Temple's bound by hand for the lowest Pᵉ level of charges −2, −1, +5 with masses 1, 2, ∞

Particles 1, 2 and 3 have charges −2, −1, +5 and masses 1, 2, ∞, and move in continuous space. With ħ = 1,
H = p₁²/2 + p₂²/4 − 10/r₁ − 5/r₂ + 2/r₁₂,
where r₁ and r₂ are measured from particle 3.
The Pᵉ sector has L = 1 and even parity. It has no s orbitals, so its continuum starts at E∞ = −12.5, the 2p energy of the pair (1, 3). Enclose its lowest level E₁ with a single exponential, relative to the binding energy B = E∞ − E₁.

Bounds are rounded outwards (lower ones down, upper ones up). Gaps and the final percentages come from the printed numbers.

The next level. Removing the positive term 2/r₁₂ lowers the first levels to −18.75 (2p2p), −15.2777… (2p3p), −14.0625 (2p4p) and −13.5 (2p5p). On 2p2p, 2p3p and 2p4p, r₁₂ has the matrix D ≈ [0.7219, −0.1372, −0.05317; −0.1372, 1.363, −0.3478; −0.05317, −0.3478, 2.367], and by Cauchy–Schwarz 1/r₁₂ is at least the operator that is D⁻¹ on them and 0 elsewhere (Bazley's projection). Adding 2D⁻¹ to their energies gives [−15.9118, 0.3137, 0.1099; 0.3137, −13.7185, 0.2361; 0.1099, 0.2361, −13.1804], with eigenvalues −15.958, −13.778 and −13.075. 2p5p and the higher states stay put, so, rounding down, E₂ ≥ −13.78. With no level in between, (H − E₁)(H + 13.78) ≥ 0, which is Temple's E₁ ≥ ⟨H⟩ − σ²/(−13.78 − ⟨H⟩) for a state with ⟨H⟩ < −13.78 and variance σ².

An uncorrelated function. Take φ = A exp(−4.8r₁ − 4.4r₂), with wⱼ = xⱼ + iyⱼ, A = w₁z₂ − z₁w₂ and θᵢ the angle at particle i:
Hφ/φ = −16.36 − 0.4/r₁ − 0.6/r₂ + 2/r₁₂.
Here ⟨1/r₁⟩ = 2.4, ⟨1/r₂⟩ = 2.2 and ⟨1/r₁₂⟩ ≈ 1.50571, so ⟨H⟩ ≈ −16.36000 − 0.96000 − 1.32000 + 3.01142 = −15.62858, which rounds up to −15.6285. Also ⟨1/r₁₂²⟩ ≈ 2.80840, ⟨1/r₁²⟩ = 7.68, ⟨1/(r₁r₁₂)⟩ ≈ 3.98097, ⟨1/r₂²⟩ = 484/75 and ⟨1/(r₂r₁₂)⟩ ≈ 3.71321. The covariances of 1/r₁, 1/r₂ and 1/r₁₂ are
[1.920, 0, 0.3673; 0, 1.613, 0.4006; 0.3673, 0.4006, 0.5412].
Weighted by the coefficients in Hφ/φ, the diagonal gives 0.307 + 0.581 + 2.165 and the cross terms −1.549, so σ² ≈ 1.504. Subtracting 1.504/1.8485 gives −16.443 ≤ E₁ ≤ −15.6285.

A correlated function. Take φ = A exp(−5r₁ − 4.8r₂ + 0.4r₁₂):
Hφ/φ = −18.38 − 0.2/r₂ + 0.8/r₁₂ + 2 cos θ₁ + 0.96 cos θ₂.
Here ⟨1/r₂⟩ ≈ 2.261614, ⟨1/r₁₂⟩ ≈ 1.460627, ⟨cos θ₁⟩ ≈ 0.6642508 and ⟨cos θ₂⟩ ≈ 0.6919279, so ⟨H⟩ ≈ −18.380000 − 0.452323 + 1.168502 + 1.328502 + 0.664251 = −15.671068, which rounds up to −15.67106. The covariances of 1/r₂, 1/r₁₂, cos θ₁ and cos θ₂ are
[1.756, 0.3979, 0.1591, −0.1910; 0.3979, 0.4978, −0.06401, −0.06667; 0.1591, −0.06401, 0.1007, −0.02667; −0.1910, −0.06667, −0.02667, 0.09183].
Weighted by the coefficients in Hφ/φ, the diagonal gives 0.0702 + 0.3186 + 0.4028 + 0.0846 and the cross terms −0.5909, so σ² ≈ 0.2853. Subtracting 0.2853/1.89106 gives −15.8220 ≤ E₁ ≤ −15.67106.

For scale, a separate calculation with 126 Hylleraas terms gives −15.7030418 ≤ E₁ ≤ −15.7030354, whose upper end gives B ≈ 3.20. These are several choices of exp(−αr₁ − βr₂ + γr₁₂), some tuned on a coarse grid:
choice | α, β, γ | E₁ ≤ | σ² | E₁ ≥ | gap/B
hydrogenic | 5, 5, 0 | −15.4687 | 2.567 | −16.99 | 0.48
tuned for ⟨H⟩ at γ = 0 | 4.8, 4.2, 0 | −15.6337 | 1.518 | −16.453 | 0.26
tuned for Temple at γ = 0 | 4.8, 4.4, 0 | −15.6285 | 1.504 | −16.443 | 0.25
tuned for ⟨H⟩ | 5, 4.6, 0.4 | −15.68349 | 0.3022 | −15.8423 | 0.050
tuned for Temple | 5, 4.8, 0.4 | −15.67106 | 0.2853 | −15.8220 | 0.047
exact cusps | 5, 5, 2/3 | −15.6203 | 0.9966 | −16.162 | 0.17

One more term, ψ = (1 + t f) A exp(−5r₁ − 4.8r₂ + 0.4r₁₂), with t chosen for the lower bound:
f | t | E₁ ≤ | σ² | E₁ ≥ | gap/B
r₁₂² | −0.038 | −15.6650 | 0.2714 | −15.8090 | 0.045
r₁r₂ cos θ₃ | 0.16 | −15.6761 | 0.20253 | −15.7830 | 0.033
(r₁ − r₂)² | 0.064 | −15.6762 | 0.2486 | −15.8074 | 0.041
r₂² | 0.16 | −15.6864 | 0.2483 | −15.8167 | 0.041
The table leaves out f = r₁₂, r₁r₂, r₁, r₂ and (r₁₂ − r₂), each of which removes under 3% of the lower bound's error. For f = r₁r₂ cos θ₃, in Lehmann's form, E₁ ≥ −13.78 + ‖(H + 13.78)ψ‖²/⟨ψ|H + 13.78|ψ⟩ ≈ −13.78 − (3.8615 − 0.91810t + 2.4101t²)/(1.8911 − 2.4089e-4t − 0.22233t²), which at t = 0.16 is at least −15.7830.

Measured from −15.7030354, that function's upper bound is 0.84% of B higher and its lower bound 2.5% lower, against 95% without repulsion. Bazley's small matrix itself gives E₁ ≥ −15.96, which is 8.0% lower.